Handy–Bessis bounds for the double well x⁶ + 10x⁴ − 4x²

A particle on the whole line has H = p² + V, with V = x⁶ + 10x⁴ − 4x² and ħ = 2m = 1. V has local minima of −0.392 at x ≈ ±0.441; a local maximum of 0 at x = 0. Bound the lowest level, E₀.

Bounds, including derived ones, are rounded outwards (lower ones down, upper ones up). Widths come from the printed numbers.

The lowest state has no node, so μₜ = ∫xᵗψ dx are the moments of a positive measure. For a test function h, (H − E)h = R with
  R = −h″ + (x⁶ + 10x⁴ − 4x² − E)h.
At E = E₀, ∫Rψ dx = 0. Taking h = xᵗ for even t gives
  μₜ₊₆ + 10μₜ₊₄ − 4μₜ₊₂ − Eμₜ − t(t − 1)μₜ₋₂ = 0
With μ₀ = 1, in terms of E, μ₂ and μ₄,
  μ₆ = E + 4μ₂ − 10μ₄
  μ₈ = 2 − 10E − 40μ₂ + Eμ₂ + 104μ₄
  μ₁₀ = −20 + 104E + 428μ₂ − 10Eμ₂ − 1080μ₄ + Eμ₄
  μ₁₂ = 208 − 1080E + E² − 4440μ₂ + 108Eμ₂ + 11246μ₄ − 20Eμ₄
  μ₁₄ = −2160 + 11274E − 20E² + 46336μ₂ − 1160Eμ₂ + E²μ₂ − 117340μ₄ + 308Eμ₄

Their Hankel matrix must be positive. For instance,
  μ₂μ₆ − μ₄² = Eμ₂ + 4μ₂² − 10μ₂μ₄ − μ₄² ≥ 0
  μ₄μ₈ − μ₆² = −E² − 8Eμ₂ + 2μ₄ + 10Eμ₄ − 16μ₂² + 40μ₂μ₄ + Eμ₂μ₄ + 4μ₄² ≥ 0
Where that fails, some h has R > 0, which the integral above forbids at E₀. At E = 0.8,
  h = x⁴ − 5x² + 7
  h″ = 12x² − 10
  R = x¹⁰ + 5x⁸ − 47x⁶ + 89.2x⁴ − 36x² + 4.4
R is positive, with minimum 0.26 at x ≈ ±0.499. As h > 0 too, the local energy E + R/h exceeds E, and E₀ > 0.8 (Barta).
At E = 2.5,
  h = x⁶ − 10x⁴ + 32x² − 27
  h″ = 30x⁴ − 120x² + 64
  R = x¹² − 72x⁸ + 330.5x⁶ − 403x⁴ + 148x² + 3.5
R is positive, with minimum 3.5 at x = 0. Here h changes sign at x ≈ ±1.14. Kept only where h < 0, so that hR < 0, the test function is a trial state of energy below E, so E₀ < 2.5.
The table has the best bounds found as more moments are used, each with an exactly checked h. Diagonalization guides the search for E. The interval's width is relative to the first excitation energy, E₁ − E₀ ≈ 5.08.

moments up to | largest parity block | E₀ | width | seconds
x⁶ | 2 | ≥ −0.4 | — | 0.02
x⁸ | 3 | ≥ −0.4 | — | 0.02
x¹⁰ | 3 | ≥ 1.0 | — | 0.02
x¹² | 4 | [1.1, 2.3] | 0.24 | 0.02
x¹⁴ | 4 | [1.1, 1.88] | 0.15 | 0.03
x¹⁶ | 5 | [1.586, 1.88] | 0.058 | 0.03
x²⁰ | 6 | [1.609, 1.638] | 0.0057 | 0.04
x²⁴ | 7 | [1.6214, 1.6261] | 9.3×10⁻⁴ | 0.04
x²⁸ | 8 | [1.62530, 1.62579] | 9.6×10⁻⁵ | 0.05
x³² | 9 | [1.625483, 1.62554] | 1.1×10⁻⁵ | 0.06
x⁴⁰ | 11 | [1.6254882, 1.62548885] | 1.3×10⁻⁷ | 0.09

Any positive factor may multiply both the measure and the test function, which changes the recursion. With moments up to x¹⁶, and factors scaled to the diagonalized state's size:

factor | E₀ | width
exp(−0.5x²) | [1.588, 1.656] | 0.013
exp(−1.3x²) | [1.600, 1.6296] | 0.0058
exp(−3x²) | [1.607, 1.6271] | 0.0040
exp(−0.5x⁴) | ≤ 1.655 | —
exp(−1.3x⁴) | ≤ 1.652 | —
exp(−3x⁴) | ≤ 1.92 | —

With the factor exp(−3x²),
  R = −h″ + 12xh′ + (x⁶ + 10x⁴ − 40x² + 6 − E)h
  μₜ₊₆ + 10μₜ₊₄ − 40μₜ₊₂ + [6(2t + 1) − E]μₜ − t(t − 1)μₜ₋₂ = 0
At E = 1.56,
  h = x⁶ + 3x⁴ + 3.5x² + 1.58
  h′ = 6x⁵ + 12x³ + 7x
  h″ = 30x⁴ + 36x² + 7
  R = x¹² + 13x¹⁰ − 6.5x⁸ − 6.98x⁶ + 3.12x⁴ + 0.34x² + 0.0152
R is positive, with minimum 0.015 at x = 0. Also h > 0, so E₀ > 1.56.
At E = 1.66,
  h = x⁸ − 2x⁶ − 4.5x⁴ − 5.56x² − 2.555
  h′ = 8x⁷ − 12x⁵ − 18x³ − 11.12x
  h″ = 56x⁶ − 60x⁴ − 54x² − 11.12
  R = x¹⁴ + 8x¹² − 64.5x¹⁰ + 129.78x⁸ − 86.835x⁶ + 21.32x⁴ − 1.3704x² + 0.0313
R is positive, with minimum 0.0053 at x ≈ ±0.205. Here h changes sign at x ≈ ±1.92, so E₀ < 1.66.

moments up to | E₀ with this factor | width | seconds
x⁶ | ≥ −28.5 | — | 0.02
x⁸ | [−7.6, 6.4] | 2.8 | 0.02
x¹⁰ | [1.30, 3.0] | 0.33 | 0.02
x¹² | [1.581, 1.93] | 0.069 | 0.02
x¹⁴ | [1.581, 1.654] | 0.014 | 0.02
x¹⁶ | [1.607, 1.6271] | 0.0040 | 0.03
x²⁰ | [1.62541, 1.6266] | 2.3×10⁻⁴ | 0.04
x²⁴ | [1.62542, 1.6254935] | 1.4×10⁻⁵ | 0.04
x²⁸ | [1.62548843, 1.6254923] | 7.6×10⁻⁷ | 0.05
x³² | [1.62548857, 1.62548881] | 4.7×10⁻⁸ | 0.06

Perturbation theory about the oscillator 6.76x², whose lowest state is exp(−1.3x²), multiplies that state by 1 + h₁ + h₂ + …, with
  h₁ = (224907x² − 277875x⁴ − 16900x⁶)/527280
  h₂ = (1104488073990x² + 1176416684937x⁴ − 398559164250x⁶ + 1056969504825x⁸ + 127239255000x¹⁰ + 3712930000x¹²)/7228629158400
Its partial sums, of the terms as rounded, compare with the best bounds on E₀ as follows.

order | energy term | sum | (sum − nearer bound)/(E₁ − E₀)
0 and 1 | ≈ 1.747 | 1.747 | 0.024
2 | ≈ −0.306 | 1.441 | −0.036
3 | ≈ 0.860 | 2.301 | 0.13
4 | ≈ −4.174 | −1.873 | −0.69
5 | ≈ 27.700 | 25.827 | 4.8
6 | ≈ −238.705 | −212.878 | −42

Let E* be the lowest level for odd states. With test functions x exp(−3x²) h,
  R = −h″ + (12x − 2x⁻¹)h′ + (x⁶ + 10x⁴ − 40x² + 18 − E)h
  μₜ₊₆ + 10μₜ₊₄ − 40μₜ₊₂ + [6(2t + 3) − E]μₜ − t(t + 1)μₜ₋₂ = 0
  μ₆ = −18 + E + 40μ₂ − 10μ₄
  μ₈ = 186 − 10E − 442μ₂ + Eμ₂ + 140μ₄
  μ₁₀ = −2580 + 140E + 6040μ₂ − 10Eμ₂ − 1866μ₄ + Eμ₄
At E = 6.5,
  h = x⁴ + 1.1x² + 0.62
  h′ = 4x³ + 2.2x
  h″ = 12x² + 2.2
  R = x¹⁰ + 11.1x⁸ − 28.38x⁶ + 21.7x⁴ − 5.75x² + 0.53
R is positive, with minimum 0.039 at x ≈ ±0.456. Also h > 0, so E* > 6.5.
At E = 6.73,
  h = x⁸ − 1.7x⁶ − 3.9x⁴ − 6.1x² − 3.197
  h′ = 8x⁷ − 10.2x⁵ − 15.6x³ − 12.2x
  h″ = 56x⁶ − 51x⁴ − 46.8x² − 12.2
  R = x¹⁴ + 8.3x¹² − 60.9x¹⁰ + 130.17x⁸ − 121.756x⁶ + 52.277x⁴ − 9.267x² + 0.56981
R is positive, with minimum 0.0048 at x ≈ ±0.862. Here h changes sign at x ≈ ±1.85, so E* < 6.73.
Moments up to x³² put E* in [6.70688587, 6.70688646], and E* − E₀ in [5.08139706, 5.08139789].